The best order of 7 unequal ions in a linear harmonic trap

7 classical particles move on the x axis: 2 of kind A (charge q = 1, trap energy 0.5x² − 0.5x), 2 of kind B (charge q = 2, trap energy x²) and 3 of kind C (charge q = 3, trap energy 1.5x² + 0.3x). A pair at distance r adds qq′/r. Find the order in the ground state, and enclose its energy E₀.

Bounds, including the cost of other orders, are rounded outwards (lower ones down, upper ones up), and the closest rival's energy down and its slack up. Percentages come from the printed bounds.

In a fixed order each pair energy is convex in x′ − x, so it lies above its tangent at trial positions, a constant force qq′/r². The particles then decouple. With G the net force on one from the others and the linear term, minimizing kx²/2 − Gx, where k = q, gives E ≥ E_trial − Σ (kx − G)²/(2k) for that whole order. Take CCCBBAA at −2.6, −1.27, −0.09, 0.94, 1.88, 2.76, 3.55. For each later particle, a row gives the distance, the pair energy and the force on that particle.
C₁ | 1.33, 6.76692, 5.0879 | 2.51, 3.58566, 1.4285 | 3.54, 1.69492, 0.4788 | 4.48, 1.33929, 0.2989 | 5.36, 0.5597, 0.1044 | 6.15, 0.4878, 0.0793
C₂ | 1.18, 7.62712, 6.4637 | 2.21, 2.71493, 1.2285 | 3.15, 1.90476, 0.6047 | 4.03, 0.74442, 0.1847 | 4.82, 0.62241, 0.1291
C₃ | 1.03, 5.82524, 5.6556 | 1.97, 3.04569, 1.546 | 2.85, 1.05263, 0.3693 | 3.64, 0.82418, 0.2264
B₄ | 0.94, 4.25532, 4.5269 | 1.82, 1.0989, 0.6038 | 2.61, 0.76628, 0.2936
B₅ | 0.88, 2.27273, 2.5826 | 1.67, 1.1976, 0.7171
A₆ | 0.79, 1.26582, 1.6023
particle | G | kx | slack
C₁ | −7.7778 | −7.8 | 8.2×10⁻⁵
C₂ | −3.8228 | −3.81 | 2.7×10⁻⁵
C₃ | −0.2051 | −0.27 | 0.00070
B₄ | 1.9386 | 1.88 | 0.00086
B₅ | 3.6768 | 3.76 | 0.0017
A₆ | 2.7425 | 2.76 | 0.00015
A₇ | 3.5478 | 3.55 | 2.4×10⁻⁶
The rows' pair energies sum to 14.43429 + 13.61364 + 10.74774 + 6.1205 + 3.47033 + 1.26582, and the trap adds 22.75655. The minimum for CCCBBAA is therefore in [72.4053, 72.4089].

trial for CCCBBAA | lower | upper | gap/E₀
equal spacing 1 from −2.3, matched to the equilibrium | 63 | 74 | 15%
equilibrium rounded to 0.1 | 71.59 | 72.48 | 1.2%
equilibrium rounded to 0.01 | 72.4053 | 72.4089 | 0.0050%
equilibrium rounded to 0.001 | 72.408339 | 72.408422 | 0.00011%

The closest rival, BCCCBAA, taken at −2.87, −1.64, −0.44, 0.73, 1.83, 2.72, 3.52, has the unbalanced forces 0.001, −0.035, 0.055, 0.048, −0.083, 0.022, −0.019, so it can't go below its energy less its slack, 72.671 − 0.004 = 72.667. Certifying all 210 orders at their equilibria, in interval arithmetic, took 0.5 s. The table has the lowest 14 and the highest two.
rank | order | spacings | E, at least
1 | CCCBBAA | 1.33, 1.18, 1.03, 0.93, 0.88, 0.79 | 72.408416
2 | BCCCBAA | 1.23, 1.20, 1.17, 1.09, 0.89, 0.80 | 72.671
3 | CCBCBAA | 1.32, 1.03, 1.01, 1.08, 0.89, 0.79 | 72.684
4 | CBCCBAA | 1.16, 1.04, 1.16, 1.09, 0.89, 0.80 | 72.801
5 | BCCBCAA | 1.23, 1.20, 1.02, 1.05, 1.05, 0.81 | 73.106
6 | CCCBABA | 1.33, 1.18, 1.02, 0.75, 0.76, 1.03 | 73.143
7 | CCBBCAA | 1.32, 1.03, 0.87, 1.03, 1.05, 0.81 | 73.151
8 | CBCBCAA | 1.16, 1.03, 1.01, 1.04, 1.05, 0.81 | 73.241
9 | BCBCCAA | 1.22, 1.05, 1.01, 1.20, 1.06, 0.81 | 73.353
10 | BCCCABA | 1.23, 1.20, 1.17, 0.90, 0.78, 1.03 | 73.384
11 | CCBCABA | 1.32, 1.03, 1.01, 0.90, 0.77, 1.03 | 73.399
12 | BBCCCAA | 1.06, 1.06, 1.16, 1.21, 1.06, 0.81 | 73.43
13 | CBCCABA | 1.16, 1.04, 1.16, 0.90, 0.78, 1.03 | 73.51
14 | CBBCCAA | 1.15, 0.90, 1.00, 1.20, 1.06, 0.81 | 73.51
209 | AABCBCC | 0.72, 0.76, 1.01, 0.99, 1.00, 1.30 | 80.53
210 | AABBCCC | 0.71, 0.76, 0.87, 0.97, 1.15, 1.30 | 80.77
The first equilibrium's energy is at most 72.408417. So 72.408416 ≤ E₀ ≤ 72.408417, and the ground state is CCCBBAA. Any other order costs at least 0.26 more, about 0.36% of E₀.